A sum of squares for a Heisenberg magnet on a graph of six sites and twelve bonds

Site i has spin sᵢ and spin vector Sᵢ (ħ = 1). Enclose the lowest eigenvalue E₀ of
  H = 3S₁·S₂ + 3S₁·S₃ − S₂·S₃ + 2S₂·S₄ + 2S₂·S₅ + 2S₂·S₆ + 2S₃·S₄ + 2S₃·S₅ + 2S₃·S₆ − S₄·S₅ − S₄·S₆ − S₅·S₆, with all spins 1/2

Bounds are rounded outwards (lower ones down, upper ones up). Percentages come from the rounded numbers as printed.

The aim is to write the energy as a constant plus squares A†A, whose means cannot be negative. Write [i j] for 4Sᵢ·Sⱼ. For spins ½, [i j]² = 3 − 2[i j] and [i j][j k] + [j k][i j] = 2[i k]. H is unchanged by the site permutations (4 5 6), (2 3) and (4 5). Average the ground state over the group that these generate, and write ≃ between operators that then have equal means. Let K = 4H ≃ 6[1 2] − [2 3] + 12[2 4] − 3[4 5], and take
  A₁ = 6 + [1 3] + [3 4] + [3 5] + [3 6]
    A₁² = 48 + 10[1 3] + 10[3 4] + 10[3 5] + 10[3 6] + 2[1 4] + 2[1 5] + 2[1 6] + 2[4 5] + 2[4 6] + 2[5 6] ≃ 48 + 10[1 2] + 30[2 4] + 6[1 4] + 6[4 5]
  A₂ = 7 + [1 2] + 2[1 3] − 2[1 5]
    A₂² = 76 + 12[1 2] + 20[1 3] − 36[1 5] + 4[2 3] − 4[2 5] − 8[3 5] ≃ 76 + 32[1 2] − 36[1 4] + 4[2 3] − 12[2 4]
Let W = 38A₁² + 5A₂², and compare it with the energy term by term:
operator | coefficient in W | in 90K
[1 2] | 38·10 + 5·32 = 540 | 540
[2 3] | 5·4 = 20 | −90
[2 4] | 38·30 + 5·(−12) = 1080 | 1080
[4 5] | 38·6 = 228 | −270
[1 4] | 38·6 + 5·(−36) = 48 | 0
1 | 38·48 + 5·76 = 2204 | 0
So 90K ≃ W − 2204 − 110[2 3] − 498[4 5] − 48[1 4]. As ⟨W⟩ ≥ 0 and each bracket is −3 or 1, 4E₀ ≥ (−2204 − 110 − 498 − 48)/90 = −286/9 ≥ −31.7778.

For an upper bound, take the state with
  S₁ + S₄ + S₅ + S₆ (spin 2) and S₂ + S₃ (spin 1) coupled to spin 1 up, with scalar product −3 and ⟨S₁ᶻ⟩ = ⟨S₄ᶻ⟩ = ⟨S₅ᶻ⟩ = ⟨S₆ᶻ⟩ = 3/8, ⟨S₂ᶻ⟩ = ⟨S₃ᶻ⟩ = −1/4
In a group of sites at its largest spin p, Sᵢ acts as sᵢ/p times the group's spin, and an inner bond gives sᵢsⱼ. The moments follow from a rule: if spins p and q are coupled to total spin S with Sᶻ = S, the first has the mean z component [S(S+1) + p(p+1) − q(q+1)]/(2S + 2). This gives ⟨H⟩ = 3·(−3/8) + 3·(−3/8) − 1/4 + 2·(−3/8) + 2·(−3/8) + 2·(−3/8) + 2·(−3/8) + 2·(−3/8) + 2·(−3/8) − 1/4 − 1/4 − 1/4 = −31/4 = −7.75.

Hence −7.9445 ≤ E₀ ≤ −7.75, a gap of 2.5% of the trial energy's depth below the spectrum's mean (at 0). Numerically (uncertified) E₀ ≈ −7.8117, so the lower bound has 68% of the slack.